Is there a gap in a weighted Fredkin chain?

Each site of an infinite chain has the states |u⟩, |d⟩, and H = Σhᵢ, where hᵢ acts on 3 consecutive sites as P₁ + P₂, with orthogonal projectors on
P₁: |udu⟩ − |uud⟩
P₂: 2|dud⟩ − 3|udd⟩
Bound Δ, the infimum of the positive spectrum over all finite defects and domain walls between zero-energy states.

Lower bounds on the levels εₘ are rounded down.

The moves conserve the count N(d). Up to period 3, the repeating patterns on which no term acts are u and d.

On 4 sites, h₁+h₂ splits the strings on which it acts into connected classes:
uuud uudu uduu: [[1,−1,0], [−1,2,−1], [0,−1,1]]/2, eigenvalues 0, 1/2, 3/2
uudd udud: [[31,−25], [−25,21]]/26, characteristic polynomial 26x² − 52x + 1, eigenvalues (26 − 5√26)/26, (26 + 5√26)/26
uddu duud dudu: [[18,0,−12], [0,13,−13], [−12,−13,21]]/26, characteristic polynomial x(13x² − 26x + 11), eigenvalues 0, (13 − √26)/13, (13 + √26)/13
uddd dudd ddud: [[9,−6,0], [−6,13,−6], [0,−6,4]]/13, eigenvalues 0, 7/13, 19/13

On 5 sites, h₁+h₂+h₃ has these lowest classes:
uuuud uuudu uuduu uduuu: [[1,−1,0,0], [−1,2,−1,0], [0,−1,2,−1], [0,0,−1,1]]/2, characteristic polynomial x(x − 1)(2x² − 4x + 1), eigenvalues 0, (2 − √2)/2, 1, (2 + √2)/2
uuudd uudud uuddu uduud ududu: [[31,−25,0,0,0], [−25,34,0,−13,0], [0,0,31,0,−25], [0,−13,0,26,−13], [0,0,−25,−13,34]]/26, characteristic polynomial (52x² − 130x + 33)(52x³ − 182x² + 137x − 2), eigenvalues 0.0149, (65 − √2509)/52, 1.07, (65 + √2509)/52, …
uuddd ududd uddud duudd dudud: [[31,−25,0,0,0], [−25,39,−12,0,0], [0,−12,26,0,−12], [0,0,0,31,−25], [0,0,−12,−25,29]]/26, eigenvalues 0.0158, 0.312, 1.06, 2.17, …
udduu duuud duudu duduu: [[18,0,0,−12], [0,13,−13,0], [0,−13,26,−13], [−12,0,−13,21]]/26, characteristic polynomial x(x − 1)(52x² − 104x + 31), eigenvalues 0, (26 − √273)/26, 1, (26 + √273)/26
udddd duddd ddudd dddud: [[9,−6,0,0], [−6,13,−6,0], [0,−6,13,−6], [0,0,−6,4]]/13, characteristic polynomial x(x − 1)(169x² − 338x + 97), eigenvalues 0, (13 − 6√2)/13, 1, (13 + 6√2)/13

Lower bounds. Let εₘ be the least nonzero level of m consecutive terms with open ends. Terms more than 2 apart commute, so their products are ≥ 0, and ‖h‖ ≤ 1. Squaring the block and adding its translates, as Knabe did, then gives Δ ≥ (mεₘ − 2²)/(m − 2), which no length below makes positive. A semidefinite program also looks for a γ for which H² − γH splits into positive m-term pieces and positive distant products, so Δ ≥ γ.
m | largest matrix | εₘ ≥ | in the class of | unknowns in the program | γ | seconds
3 | 5 | 0.0148 | uuudd | 12 | fails (≈ −0.50) | 0.01
4 | 9 | 0.0120 | uuuudd | 54 | fails (≈ −0.067) | 0.02
5 | 14 | 0.0100 | uuuuudd | 200 | none | 0.03
6 | 28 | 0.00861 | uuuuuudd | – | not run | 0.01
7 | 48 | 0.00751 | uuuuuuudd | – | not run | 0.03
8 | 90 | 0.00664 | uuuuuuuudd | – | not run | 0.06
9 | 165 | 0.00594 | uuuuuuuuudd | – | not run | 0.1

Upper bounds. H maps a finite defect in such patterns only to other shapes and positions of it, and any positive level among these is at least Δ (z is the Bloch phase per step, tried at ±1). A search of hundreds of defects for low levels gave these examples:
- …ddd u ddd… only hops, in steps of 1. On it 13H = 13 − 6z − 6z⁻¹. At z = 1 this is 1/13.
- …uuu d uuu… only hops, in steps of 1. On it 2H = 2 − z − z⁻¹. Its rank is 0 at z = 1 but 1 at z = −1. So a band rises continuously from zero, as about 0.50 times the squared change in wave number.

Hence Δ = 0, and no block of any length could give a positive bound.